Density-matrix bounds for H₂NOH and HBeO at infinite separation

A is hydroxylamine (H₂NOH). The model geometry is Cs, with these bond lengths in Å: N–O 1.41; N–H1, N–H2 1.02; O–H3 0.96. Angles: H1–N–O 105°, H3–O–N 104°. Dihedral: H1–N–O–H3 124°. H_A is its Coulomb Hamiltonian in the natural orbitals of a ¹A′ CASSCF(6,6)/cc-pVDZ solution (Cs labels), with 6 inner orbitals (5 a′, 1 a″) kept full. It is counted from the determinant with occupations |222000⟩, at −130.9967 hartree.
1 (a′): mixed; N 2p 28%, O 2p 27%, H1/H2 1s 19%
2 (a′): mixed; O 2p 37%, N 2p 24%, H3 1s 18%
3 (a″): σ(N–H); N 2p 59%, H1/H2 1s 39%
4 (a′): σ*(N–H); H1/H2 1s 53%, N 2s 20%, non-valence 10%
5 (a″): σ*(N–H); H1/H2 1s 59%, N 2p 36%
6 (a′): σ*(O–H3); H3 1s 60%, O 2p 22%

B is HBeO. The model geometry is linear, with these bond lengths in Å: Be–O 1.49; Be–H 1.33. H_B is its Coulomb Hamiltonian in the natural orbitals of a ²B₂ CASSCF(3,4)/cc-pVDZ solution (C2v labels), with 5 inner orbitals (5 a₁) kept full. It is counted from the determinant with occupations |2100⟩, at −90.0674 hartree.
7 (b₁), 8 (b₂): O 2pπ
9 (b₁), 10 (b₂): partly outer O pπ

E is the lowest energy, in millihartree (mEh), of H = H_A + H_B with 9 electrons, in any spin and shared in any way between these fixed orbitals. This finite model is defined by its integrals in double precision, and its lower bounds say nothing about the continuum. Does a lower bound for the whole equal the sum of those for the parts?

Energy bounds are rounded outwards (lower ones down, upper ones up). The gaps and percentages that follow come from the printed numbers.

⟨H⟩ is linear in the one- and two-electron density matrices (the moments), so its minimum under conditions that every state obeys is a lower bound, here certified in interval arithmetic. The minimizing moments are called the optimum. With annihilators a, occupations n = a†a and their total N, ⟨Y†Y⟩ ≥ 0 for any linear combination Y of monomials aa (D), a†a† (Q) or a†a (G). For aaa (T1) or a†aa (T2), the three-electron terms cancel in ⟨Y†Y + YY†⟩ ≥ 0. T2′ is ⟨Y†Y + CC†⟩ ≥ 0, where C is of type a†aa and Y adds single annihilators to it.

With 6 electrons, A's lowest singlet has the leading weights |222000⟩ 0.969, |220020⟩ 0.0054, |121110⟩ 0.0047, |112002⟩ 0.0047. With 3 electrons, B's lowest doublet has the leading weights |2100⟩ 0.9866, |0120⟩ 0.0068, |1011⟩ 0.0058, |1110⟩ 0.0006. H conserves N_A, the number of electrons on A, so each part can be bounded alone at each charge, by DQG from below and full CI from above.
N_A | charges | spins of the trial states | E_A in | E_B in | sum in
4 | H₂NOH²⁺ + HBeO²⁻ | 1, 1/2 | [1581.5, 1586.5] | [1165.2, 1167.0] | [2746.7, 2753.5]
5 | H₂NOH⁺ + HBeO⁻ | 1/2, 0 | [560.0, 564.5] | [−17.6, −16.8] | [542.4, 547.7]
6 | H₂NOH + HBeO | 0, 1/2 | [−67.745, −66.378] | [−31.833, −26.671] | [−99.578, −93.049]
7 | H₂NOH⁻ + HBeO⁺ | 1/2, 1 | [650.9, 659.9] | [428.1, 428.2] | [1079.0, 1088.1]
8 | H₂NOH²⁻ + HBeO²⁺ | 0, 1/2 | [1692.3, 1698.7] | [1636.0, 1636.1] | [3328.3, 3334.8]
By the same method, the other splits lie above 5930. So −99.578 ≤ E ≤ −93.049, and this model's lowest split is H₂NOH + HBeO. T1 and T2′ on each part raise the lower bound to −93.254. The trial energy of H₂NOH⁺ + HBeO⁻ is 640.749 mEh higher. This transfer energy is not the real species', since the orbitals were optimized for H₂NOH + HBeO, and favour those charges. The correlation energy, −E, is thus 93.049 mEh.

Now bound all 10 orbitals together, with spin-averaged moments and only ⟨X(N − 9)⟩ = 0 for X = 1 or a†a. The integer cuts are ⟨(N_A − j)(N_A − j − 1)⟩ ≥ 0 for whole j, which hold since no integer lies between j and j + 1. Gaps are to the numerically exact trial energy, −93.049. The last four columns are rounded, uncertified moments of each optimum.
conditions | E ≥ | gap over correlation energy | seconds | ⟨N_A⟩ | its variance | ⟨H_A⟩ | ⟨H_B⟩
DQ | −2629 | 2725% | 0.3 | 5.000 | −12.000 | −986.0 | −1642.8
DQ, and variance ≥ 0 | −438 | 371% | 0.3 | 6.000 | 0.000 | −186.8 | −251.0
DQG | −100.94 | 8.5% | 0.7 | 5.999 | 0.002 | −67.1 | −33.9
DQG+T1 | −97.88 | 5.2% | 1.8 | 5.997 | 0.003 | −65.4 | −32.5
DQG, plus T1 and T2′ on each part | −93.402 | 0.38% | 2.2 | 6.000 | 0.000 | −66.4 | −27.0
DQG+T1+T2′ | −93.268 | 0.24% | 11 | 6.000 | 0.000 | −66.4 | −26.9
DQG and integer cuts | −100.94 | 8.5% | 0.7 | 5.999 | 0.002 | −67.1 | −33.9
DQG+T1+T2′ and integer cuts | −93.268 | 0.24% | 10 | 6.000 | 0.000 | −66.4 | −26.9

DQ allows a negative variance, which G forbids with Y = N_A − 5.000. Variance ≥ 0 alone brings 87% of G's gain. DQG on the whole is 1.362 mEh (1.5% of the correlation energy) below DQG on the parts. Its occupations are 1.98, 1.98, 1.98, 0.02, 0.02, 0.02, 1.59, 1.38, 0.02, 0.01, against 1.98, 1.98, 1.98, 0.02, 0.02, 0.02, 1.98, 0.99, 0.02, 0.01 in Ψ, the product of the two trial states, each averaged over its spin. The line through B's lower bounds at 3 and 4 electrons passes under those at every other charge, shown or not, so H_B ≥ −31.833 + 14.233(N_B − 3). At ⟨N_B⟩ − 3 = 0.0010 that asks for −31.9, and the optimum's −33.9 breaks it.

The DQG optimum violates T1 within one part, for example on orbitals 8 [B: O 2pπ] and 10 [B: partly outer O pπ]. For Y = a₁₀↑a₈↓a₈↑ (braces are anticommutators), {Y†, Y} = n₈↑n₈↓n₁₀↑ + (1−n₈↑)(1−n₈↓)(1−n₁₀↑) = 1 − n₈↑ − n₈↓ − n₁₀↑ + n₈↑n₈↓ + n₈↑n₁₀↑ + n₈↓n₁₀↑ has the mean 0.003 in Ψ, but −0.002 in that optimum. Adding this inequality gives E ≥ −100.81, closing 1.6% of the gap. Some tries that closed less are left out.